Critical couplings of the well r e^(−r) − r e^(−2r), from Birman–Schwinger traces

In the continuum in three dimensions, H = −∇² − g v(r) (ħ = 1, mass ½), with v(r) = r e^(−r) − r e^(−2r). Bound states with ℓ = 0 appear at couplings g₁ < g₂ < …. Bound the first two from the sums Tₙ = Σⱼ gⱼ⁻ⁿ, then repeat for v multiplied by e^(−r) and for v multiplied by r.

Bounds are rounded outwards (lower ones down, upper ones up). Percentages come from the printed numbers.

At zero energy the reduced radial function obeys f″ = −g v f. Starting from f(∞) = 1, it is regular when the Jost function D(g) = f(0) vanishes. In f = Σ(−g)ⁿfₙ, with f₀ = 1, each fₙ₊₁ is v fₙ integrated twice from infinity. With D = Σ(−g)ⁿdₙ:

v f₀ = r e^(−r) − r e^(−2r)
f₁ = (2 + r)e^(−r) − (1/4 + r/4)e^(−2r)
d₁ = 2 − 1/4 = 7/4 = 1.75
v f₁ = (2r + r²)e^(−2r) − (9r/4 + 5r²/4)e^(−3r) + (r/4 + r²/4)e^(−4r)
f₂ = (7/8 + r + r²/4)e^(−2r) − (7/27 + 47r/108 + 5r²/36)e^(−3r) + (7/512 + r/32 + r²/64)e^(−4r)
d₂ = 7/8 − 7/27 + 7/512 = 8701/13824 ≈ 0.6294126
v f₂ = (7r/8 + r² + r³/4)e^(−3r) − (245r/216 + 155r²/108 + 7r³/18)e^(−4r) + (3773r/13824 + 403r²/864 + 89r³/576)e^(−5r) − (7r/512 + r²/32 + r³/64)e^(−6r)
f₃ = (53/324 + 65r/216 + r²/6 + r³/36)e^(−3r) − (1081/13824 + 433r/2304 + 109r²/864 + 7r³/288)e^(−4r) + (216677/21600000 + 261733r/8640000 + 88r²/3375 + 89r³/14400)e^(−5r) − (53/165888 + 65r/55296 + r²/768 + r³/2304)e^(−6r)
d₃ = 53/324 − 1081/13824 + 216677/21600000 − 53/165888 ≈ 0.09509476
d₄ ≈ 0.007869294, d₅ ≈ 0.0004103776

Decimals are shown rounded, and later steps use unrounded values. D is the determinant Π(1 − g/gⱼ) of a positive kernel, so T₁ = d₁, T₂ = d₁T₁ − 2d₂, and so on by Newton's identities:

T₂ = 49/16 − 8701/6912 = 12467/6912 ≈ 1.803675
T₃ = 87269/27648 − 60907/55296 + 49297123/172800000 ≈ 2.340243
T₄ ≈ 4.095425 − 1.135256 + 0.1664158 − 0.03147718 ≈ 3.095108
T₅ ≈ 4.103262

Positivity means Tₙ^(−1/n) < g₁ < Tₙ₋₁/Tₙ. By Bonferroni's inequalities, the first zero of D cut off at order n is a lower bound for odd n and an upper one for even n. A validated node count gives 0.75401452 < g₁ < 0.75401453, and brackets give each printed bound's relative error, from the middle of that interval.

n | Tₙ^(−1/n) | Tₙ₋₁/Tₙ | zero at order n
1 | 0.571 (24%) | none | 0.571 (24%)
2 | 0.7445 (1.3%) | 0.971 (29%) | 0.804 (6.6%)
3 | 0.75320 (0.11%) | 0.771 (2.3%) | 0.7514 (0.35%)
4 | 0.753930 (0.011%) | 0.7562 (0.29%) | 0.75412 (0.014%)
5 | 0.7540048 (0.0013%) | 0.75431 (0.039%) | 0.7540117 (0.00037%)

Four traces also define a 2×2 Ritz problem, (T₁ − gT₂)(T₃ − gT₄) = (T₂ − gT₃)², or g² − 11.29536g + 7.957785 = 0. Its roots G₁ ≈ 0.754981 and G₂ ≈ 10.5404 give g₁ ≤ 0.75499, 2.2 times closer than T₃/T₄, and g₂ ≤ 10.55. Taking G₂⁻⁴ ≈ 0.0000810 out of T₄ raises that trace's bound from 0.7539300 to g₁ ≥ 0.7539349, which removes 5.8% of its error. Taking G₁⁻² ≈ 1.7544 out of T₂ gives g₂ ≥ 4.50, which is 14% below the node count's g₂ ≈ 5.2109.

For v multiplied by e^(−r):
v f₀ = r e^(−2r) − r e^(−3r)
f₁ = (1/4 + r/4)e^(−2r) − (2/27 + r/9)e^(−3r)
d₁ = 1/4 − 2/27 = 19/108 ≈ 0.1759259
v f₁ = (r/4 + r²/4)e^(−4r) − (35r/108 + 13r²/36)e^(−5r) + (2r/27 + r²/9)e^(−6r)
f₂ = (7/512 + r/32 + r²/64)e^(−4r) − (146/16875 + 331r/13500 + 13r²/900)e^(−5r) + (7/5832 + r/243 + r²/324)e^(−6r)
d₂ = 7/512 − 146/16875 + 7/5832 = 1451071/233280000 ≈ 0.006220297
d₃ ≈ 0.00009198156, d₄ ≈ 7.437498×10⁻⁷
T₂ = 361/11664 − 1451071/116640000 = 239881/12960000 ≈ 0.01850934
T₃ ≈ 0.003256272 − 0.001094312 + 0.0002759447 ≈ 0.002437905
T₄ ≈ 0.00042889074 − 0.00011513358 + 0.00001618194 − 2.97500×10⁻⁶ ≈ 0.0003269641
Then g² − 114.2553g + 795.2993 = 0, so 7.43665 ≤ g₁ ≤ 7.4460 and, from T₂, 45.9 ≤ g₂ ≤ 106.9.

For v multiplied by r:
v f₀ = r²e^(−r) − r²e^(−2r)
f₁ = (6 + 4r + r²)e^(−r) − (3/8 + r/2 + r²/4)e^(−2r)
d₁ = 6 − 3/8 = 45/8 = 5.625
v f₁ = (6r² + 4r³ + r⁴)e^(−2r) − (51r²/8 + 9r³/2 + 5r⁴/4)e^(−3r) + (3r²/8 + r³/2 + r⁴/4)e^(−4r)
f₂ = (57/8 + 21r/2 + 27r²/4 + 2r³ + r⁴/4)e^(−2r) − (1091/972 + 395r/162 + 163r²/72 + 47r³/54 + 5r⁴/36)e^(−3r) + (57/2048 + 21r/256 + 27r²/256 + r³/16 + r⁴/64)e^(−4r)
d₂ = 57/8 − 1091/972 + 57/2048 = 3001115/497664 ≈ 6.030404
d₃ ≈ 2.668066, d₄ ≈ 0.6415557
T₂ = 2025/64 − 3001115/248832 = 4872085/248832 ≈ 19.57982
T₃ = 24360425/221184 − 15005575/442368 + 276625078643/34560000000 ≈ 84.21965
T₄ ≈ 473.7355 − 118.0742 + 15.00787 − 2.566223 ≈ 368.1029
Then g² − 3.683810g + 0.7896414 = 0, so 0.228302 ≤ g₁ ≤ 0.22854 and, from T₂, 1.52 ≤ g₂ ≤ 3.46.

In these two cases node counts give g₁ ≈ 7.43734 and 0.228318, and g₂ ≈ 53.084 and 1.7435, so g₂/g₁ goes from 6.91 to 7.14 and 7.64. Bargmann's 1/T₁ now falls short of g₁ by 24% and 22%, and T₂^(−1/2) by 1.2% and 1.0%.